24 + 4 unequal charges on the sphere S² with the logarithmic repulsion −ln r

28 classical particles lie on the unit sphere in ℝ³: 24 of kind A with charge q = 1 and 4 of kind B with charge q = 2. A pair at chord distance r has the energy qq′ times −ln r. Enclose the lowest total energy E₀.

Bounds are rounded outwards (lower ones down, upper ones up). Unless stated otherwise, gaps come from the printed bounds.

With t = x·y = 1 − r²/2, two unit charges have f(t) = −½ ln(2 − 2t). The zonal polynomials of S² are P₁ = t, P₂ = (3t² − 1)/2, P₃ = (5t³ − 3t)/2, P₄ = (35t⁴ − 30t² + 3)/8, … By the addition theorem, Σ_ij z_i z_j P_k(t_ij) ≥ 0 for any weights z.

First take z = q. Then any h = Σ c_k P_k ≤ f with c₁, c₂, … ≥ 0 gives E₀ ≥ [1024c₀ − 40h(1)]/2, as Σq = 32 and Σq² = 40. That is the Delsarte–Yudin problem for M = 128/5 ≈ 25.6 equal particles. If their low multipoles vanished, a particle's partners would have Σ t^j = M⟨t^j⟩ − 1, with the uniform average ⟨t^j⟩, that is −1, 7.5333, −1, 4.12, −1, 2.6571, … The best h of degree m touches f at the nodes t of their Gauss or Radau rule, with weights w, and proves 20 Σ w f. The table skips some m, and uses the unrounded t and w.
m | t (w) | f(t) | lower bound
1 | −0.041 (24.6) | −0.3665 | −180.4
2 | −1 (6.12), 0.277 (18.48) | −0.6931, −0.1845 | −153.1
3 | −0.598 (12.17), 0.506 (12.43) | −0.5810, 0.005653 | −140.07
4 | −1 (2.68), −0.329 (12.41), 0.607 (9.51) | −0.6931, −0.4890, 0.1204 | −135.65
5 | −0.790 (6.61), −0.068 (10.68), 0.677 (7.31) | −0.6378, −0.3792, 0.2189 | −133.38
8 | −1 (0.38), −0.849 (3.78), −0.414 (7.06), 0.186 (7.8), 0.727 (5.58) | −0.6931, −0.6539, −0.5197, −0.2434, 0.3026 | −132.300

A single h touches f at the same t for all pairs, whatever their charges. Instead give pairs of the kinds a and b their own h_ab = c_ab + Σ G_k[a, b] P_k ≤ f. If the matrices G_k are positive semidefinite, each multipole term T_k = ½ Σ_ij q_i q_j G_k[a_i, a_j] P_k(t_ij) is nonnegative, and E is a constant plus Σ_pairs qq′(f − h_ab) + Σ T_k. A certificate of degree 4, checked in interval arithmetic, is
h_AA = −0.23072 + 0.6591 P₁ + 0.2791 P₂ + 0.1285 P₃ + 0.046 P₄
h_AB = −0.23328 + 0.6453 P₁ + 0.2617 P₂ + 0.1098 P₃ + 0.0335 P₄
h_BB = −0.23705 + 0.6318 P₁ + 0.2455 P₂ + 0.0942 P₃ + 0.0244 P₄
The G_k pass an exact positivity test, with determinants 7.3×10⁻⁶, 3.2×10⁻⁵, 4.9×10⁻⁵, 1.5×10⁻⁷. The constant is qq′c_ab for each pair, less ½q² Σ_k G_k[a, a] for each particle:
E₀ ≥ 276 × (−0.23072) + 192 × (−0.23328) + 24 × (−0.23705) − 12 × 1.1127 − 8 × 0.9959 = −135.47728.

Semidefinite programs give the best certificates. The middle columns are the dual optimum's nearest shell with at least 0.05 partners, as t (partners), and are uncertified.
degree | A around A | A around B | B around B | lower bound | seconds
1 | −0.024 (23) | −0.058 (24) | −0.093 (3) | −180.3 | 0.08
2 | 0.3 (17.58) | 0.252 (17.08) | 0.201 (2.78) | −153.0 | 0.1
4 | 0.638 (9.3) | 0.567 (7.83) | 0.493 (2.19) | −135.47 | 0.2
6 | 0.751 (5.81) | 0.65 (5.63) | 0.546 (1.77) | −132.255 | 0.3
9 | 0.779 (4.67) | 0.683 (5.16) | 0.566 (1.27) | −131.7515 | 0.5
15 | 0.781 (4.39) | 0.682 (6.15) | 0.568 (0.48) | −131.7404 | 0.97
24 | 0.781 (4.38) | 0.682 (6.14) | 0.568 (0.48) | −131.7399 | 1.6

The best of 800 numerical descents (point group Cs) has its nearest pairs in these ranges (up to four in a row).
pairs | t (partners) | energy of all such pairs
A around A | 0.82 to 0.68 (4.83), 0.61 (0.17), 0.53 (0.33), 0.46 to −0.46 (12.58) | −60.79934
A around B | 0.71 to 0.65 (3.5), 0.27 to 0.1 (5.25), 0.003 to −0.03 (1), −0.14 to −0.34 (4.25) | −71.00394
B around B | 0.59 to 0.55 (2.5), −0.12 (0.5) | 0.12997
So −131.7399 ≤ E₀ ≤ −131.6733. Relative to the correlation energy (the 36.64 saved over random positions), the gap is 1.7% with a single h of degree 8, and with matrices 133% at degree 1, 58% at 2, 10% at 4, 1.6% at 6, 0.21% at 9, 0.18% at 15 and 0.18% at 24.

From unrounded values, the last gap comes from f − h on AA pairs (38%), T₉ (17%), T₈ (7%), f − h on AB pairs (5%) and other terms, each no larger (33% in all). In the degree-24 certificate, the top eigenvectors of G₁, G₂, …, times the charges, weight a B 1.94, 1.81, 1.61, 1.35, 1.02, 0.59, 0.04 times as much as an A, against the charge ratio 2.